An exciton in a polarizable monolayer

The Rytova–Keldysh attraction with screening length r₀ = 25 is v = ∫₀^∞ e^(−t) dt/√(r² + 625t²). In excitonic units the relative motion in the continuum plane has H = −½∇² + V, with V = −v. Enclose E, the fourth level with angular momentum m = 0.

Bounds are rounded outwards (lower ones down, upper ones up), and coefficients so as to lower each tangent and raise the parabola. Gaps and percentages come from the printed numbers.

Near 0, v ≈ 0.04 ln(28.07/r) + 0.0016r, and far out v ≈ 1/r − 625/r³. Since V ≥ −1/r, the Coulomb level with three nodes, n = 7/2, gives E ≥ −1²/(2·3.5²) = −2/49. V is convex in 1/r, so it lies above its tangent at r = 23, −0.00965 − 0.5145/r. Hence E ≥ −0.00965 − 0.5145²/(2·3.5²) ≥ −0.02046. V is concave in r², so it lies below the parabola −0.02076 + 0.000001587r² that touches at r = 63. Its frequency is ω = √0.000003174, so E ≤ −0.02076 + 7ω ≤ −0.00828.

Some values, each from the unrounded v:
r | r·v | V | tangent | parabola
1 | 0.135 | −0.135 | −0.524 | −0.0208
5 | 0.379 | −0.0759 | −0.113 | −0.0207
10 | 0.538 | −0.0538 | −0.0611 | −0.0206
20 | 0.705 | −0.0352 | −0.0354 | −0.0201
30 | 0.793 | −0.0264 | −0.0268 | −0.0193
50 | 0.881 | −0.0176 | −0.0199 | −0.0168
70 | 0.923 | −0.0132 | −0.0170 | −0.0130
100 | 0.955 | −0.00955 | −0.0148 | −0.00489
200 | 0.986 | −0.00493 | −0.0122 | 0.0427

Temple's E ≥ ⟨H⟩ − variance/(ρ − ⟨H⟩) needs a floor ρ under all but four levels of m = 0. The tangent at r = 33, with n = 9/2, gives −0.00579 − 0.6204²/(2·4.5²) ≥ −0.0153, which is below E. Counting nodes in a staircase below V gives ρ = −0.01077.

Lehmann's and Ritz's bounds from (1 + αr)exp(−αr), with a geometric sequence of α chosen afresh in each row. The moments (uncertified) are Ritz's, and the variance is that of the mixture with the highest Temple bound. Gaps are relative to the binding at the best upper bound.
functions | first α | ratio | ⟨r⟩ | ⟨v⟩ | variance | lower | upper | gap/binding | seconds, given the α
4 | 0.09 | 1.2 | 56.8 | 0.0189 | 4.1e-6 | −0.0153 | −0.0138 | 0.10 | 0.09
5 | 0.1 | 1.2 | 52.3 | 0.0207 | 1.4e-6 | −0.01454 | −0.01416 | 0.026 | 0.06
6 | 0.1 | 1.3 | 48.3 | 0.0221 | 4.3e-7 | −0.01447 | −0.01433 | 0.0097 | 0.06
8 | 0.1 | 1.2 | 46.5 | 0.0227 | 1.1e-6 | −0.014425 | −0.014372 | 0.0037 | 0.08
11 | 0.08 | 1.3 | 46.5 | 0.0226 | 7.3e-8 | −0.014384 | −0.014372 | 8.3e-4 | 0.1
15 | 0.08 | 1.3 | 46.6 | 0.0226 | 1.4e-8 | −0.0143750 | −0.0143727 | 1.6e-4 | 0.1
20 | 0.06 | 1.3 | 46.5 | 0.0226 | 2.2e-9 | −0.01437343 | −0.01437298 | 3.1e-5 | 0.2

So −0.01437343 ≤ E ≤ −0.01437298. Half of the variance comes from r < 7.8 with four functions, and from r < 63 with 20. Relative to the binding energy, the earlier lower bounds fall short of the best upper one by 184% (Coulomb) and 42% (tangent). With reduced mass 0.2 and mean permittivity 1, the units are 0.265 nm and 5440 meV, and the binding is about 78.2 meV.

Some low levels:
m, level | tangent | parabola | lower | upper
0, 1 | −0.0805 | −0.056 | −0.068086 | −0.068080
1, 1 | −0.04315 | −0.0346 | −0.039845 | −0.039843
0, 2 | −0.04315 | −0.02399 | −0.032880 | −0.032878
2, 1 | −0.0286 | −0.02399 | −0.027095 | −0.027094
1, 2 | −0.0286 | −0.01757 | −0.023973 | −0.023971
0, 3 | −0.0286 | −0.01336 | −0.020685 | −0.020682
So 2p lies at least 0.00696 below 2s, with which 1/r makes it degenerate. The first two s levels' upper bounds give binding energies in the ratio 2.1, against 9 for 1/r.